Frustrating spins 1 on a triangulated polyhedron with 7 vertices

All 7 sites have spin s = 1. H = Σ J Sᵢ·Sⱼ over 15 bonds:
J = 1 on 1–2, 2–3, 2–6, 2–7, 3–4, 4–5, 4–6, 4–7
J = x on 1–3, 1–7, 3–6, 3–7, 5–6, 5–7, 6–7
As x rises from 0, bound the first point x* at which the ground state's total spin changes.

Bounds are rounded outwards (lower ones down, upper ones up), and the intercepts and slopes of the states' lines are rounded up. Percentages come from the printed bounds.

Write H = A + xB. For x ≤ 0, Lieb–Mattis applies to the sublattices {1,3,5,6,7} and {2,4}, of spins 5×1 = 5 and 2×1 = 2, so S = 3. Let E be the lowest energy with S = 3, and F that of the other 7 sectors. Certified diagonalization (<0.1 s) gives, at x = 0:
S | multiplets | energy ≥ | slope ⟨B⟩ ≤
0 | 36 | −7.237 | 0.193
1 | 91 | −8.308 | 2.789
2 | 105 | −9.156 | 4.822
3 | 84 | −9.923 | 6.843
4 | 49 | −6.714 | 6.808
5 | 21 | −2.686 | 6.802
6 | 6 | 2.208 | 6.861
The one sector left out has energy ≥ 7.999.

Split B into solvable pieces, with S(…) summing spins:
  0.5 S(1,3,7)² ≥ 0; likewise S(5,6,7)²
  S₃·S₆ ≥ −1×(1 + 1) = −2
Subtract the squares' s(s+1) terms, 3×2 = 6. So B ≥ −2 − 6 = −8. By Weyl, F ≥ −9.156 − 8x while E's state at x = 0 gives E ≤ −9.922 + 6.843x, so x* ≥ 0.766/14.843 ≥ 0.0516.

E and F are concave, so they lie above their chords and below their states' lines ⟨A⟩ + x⟨B⟩. The spin holds while one of E's lines is under F's chords, and has changed once one of F's lines is under E's chords. A coarse scan first finds the spin changed at x = 0.5, so start there.
x = 0.5: E ≥ −6.548 with line −9.831 + 6.568x, and F ≥ −7.754 (S = 0) with line −6.66 − 2.185x.
  −9.922 + 6.843x minus F's chord is −0.766 at 0 and 1.2535 at 0.5, so x* ≥ 0.5×0.766/2.0195 ≥ 0.18.
  −6.66 − 2.185x minus E's chord is 3.263 at 0 and −1.2045 at 0.5, so x* ≤ 0.5×3.263/4.4675 ≤ 0.37.
x = 0.3: E ≥ −7.882 with line −9.905 + 6.746x, and F ≥ −7.837 (S = 2) with line −8.975 + 3.798x.
  [0, 0.3] is safe: at worst, at 0.3, −7.881 < −7.837.
  −9.905 + 6.746x minus F's chord is −0.0442 at 0.3 and 1.222 at 0.5, so x* ≥ 0.3 + 0.2×0.0442/1.2662 ≥ 0.3069.
  −8.975 + 3.798x minus E's chord is 0.0464 at 0.3 and −0.528 at 0.5, so x* ≤ 0.3 + 0.2×0.0464/0.5744 ≤ 0.3162.
x = 0.32: E ≥ −7.747 with line −9.9019 + 6.7344x, and F ≥ −7.7618 (S = 2) with line −8.9448 + 3.6973x.
  −9.9019 + 6.7344x minus F's chord is −0.04458 at 0.3 and 0.014908 at 0.32, so x* ≥ 0.3 + 0.02×0.04458/0.059488 ≥ 0.3149.
  −8.9448 + 3.6973x minus E's chord is 0.04639 at 0.3 and −0.014664 at 0.32, so x* ≤ 0.3 + 0.02×0.04639/0.061054 ≤ 0.3152.

So 0.3149 ≤ x* ≤ 0.3152. The width is 0.095% of the lower end, and Weyl's bound reached 16% of that end. To first order in x, S = 2 would cross at (−9.156 + 9.923)/(6.843 − 4.822) ≈ 0.380. Classical spins start to cant near 0.311. Further diagonalization finds a ground state with S = 2 at x = 0.316; S = 0 at x = 0.5, 1, 1.5, 2, 3, 5 and 10.